Random isotopes in a harmonic face-centred cubic lattice: the zero-point energy

Atoms of mass 1 on the infinite face-centred cubic lattice have one displacement x each. A site has 12 neighbours. A bond costs ½K(x_i − x_j)², with K = 1, and each site has a tether ½x². Independently, with probability 3/4, each atom has its mass multiplied by 3.
Bound the quantum ground-state energy per atom, e, with ħ = 1.

Bounds and ranges, including those in percent, are rounded outwards (lower ends down, upper ends up). Gaps and other percentages come from the printed bounds.

Let ξ = 1 or 1/3 be the factor on an atom's inverse mass, so that ξ_k = ⟨ξᵏ⟩ = 1/2, 1/3, 5/18, 7/27, 41/162. With D the force-constant matrix in mass-weighted coordinates, e = ½ tr √D per atom. This is 1.781511 to 1.781512 if every ξ = 1, and 1.028556 to 1.028557 if every ξ = 1/3. It is jointly concave in the ξ's and, as a trace norm, jointly convex in their square roots. By Jensen's inequality, the uniform crystal with ξ = 1/2 gives e ≤ 1.25972, and that with ξ = 0.4665 ≤ ⟨√ξ⟩² gives e ≥ 1.21678. The latter is also the energy of two pure domains, up to rounding, and in that form e ≥ 1/4 × 1.781511 + 3/4 × 1.028556 ≥ 1.21679.

At most μ₀ = 1 mode per atom can have ω > 0. The moments μ_k = tr Dᵏ per atom are sums over closed walks on the atoms. Staying has the weight 13/m, and stepping along a bond −K/m. Using one atom j times brings a factor ξ_j:
μ₁ = 13ξ₁ = 13/2
μ₂ = 169ξ₂ + 12ξ₁² = 178/3
μ₃ = 2197ξ₃ + 468ξ₁ξ₂ − 48ξ₁³ = 12281/18
μ₄ = 28561ξ₄ + 8112ξ₁ξ₃ + 4068ξ₂² − 2232ξ₁²ξ₂ + 264ξ₁⁴ = 475949/54
μ₅ = 371293ξ₅ + 131820ξ₁ξ₄ + 132600ξ₂ξ₃ − 31980ξ₁²ξ₃ − 32220ξ₁ξ₂² + 14760ξ₁³ξ₂ − 1680ξ₁⁵ = 19421603/162

Now 2e sums ω over the modes, and μ_k sums ω²ᵏ. By Hölder's inequality, e ≤ ½√(μ₀μ₁) ≤ 1.2748 and e ≥ ½√(μ₁³/μ₂) ≥ 1.0756. Polynomials that are nonnegative for ω ≥ 0 and have no odd power beyond ω, summed over the modes, do better:
(ω − 2)²(ω − 4)²(ω² + 12ω + 44) = ω⁶ − 48ω⁴ + 1200ω² − 3456ω + 2816 ≥ 0, so 6912e ≤ 2816μ₀ + 1200μ₁ − 48μ₂ + μ₃, or e ≤ 1.2226.
ω(ω − 2)²(ω − 4)²(11ω³ + 132ω² + 556ω + 864) = 11ω⁸ − 456ω⁶ + 6576ω⁴ − 47360ω² + 55296ω ≥ 0, so 110592e ≥ 47360μ₁ − 6576μ₂ + 456μ₃ − 11μ₄, or e ≥ 1.1920.

Such polynomials with n double roots need the moments up to μ_2n, and the best roots are Gauss nodes. The moments are exact, from an expansion in the fluctuations of ξ with the listed number of terms.
n | μ_2n/μ_(2n−1) | terms | e ≥ | e ≤ | gap/upper bound | seconds from n − 1 to n
2 | 12.9 | 1392 | 1.2039 | 1.2213 | 1.4% | 0.004
3 | 13.9 | 20820 | 1.2120 | 1.2184 | 0.53% | 0.03
4 | 14.2 | 284222 | 1.21588 | 1.21755 | 0.14% | 0.4
5 | 14.4 | 3746642 | 1.21662 | 1.21741 | 0.065% | 11
The moments haven't caught up with the lower bound from uniform crystals, and 1.21679 ≤ e ≤ 1.21741.

The random mixture lies at most 0.051% above two pure domains. At other probabilities, with n = 4 or the domains for the lower bound:
probability | μ₁ | μ₂ | e ≥ | e ≤ | excess over domains
0.1 | 182/15 | 36997/225 | 1.70621 (domains) | 1.70658 | at most 0.022%
0.25 | 65/6 | 1258/9 | 1.59327 (domains) | 1.59398 | at most 0.045%
0.5 | 26/3 | 893/9 | 1.40503 (domains) | 1.40596 | at most 0.066%
0.9 | 5.2 | 35.72 | 1.10385 (domains) | 1.10436 | at most 0.047%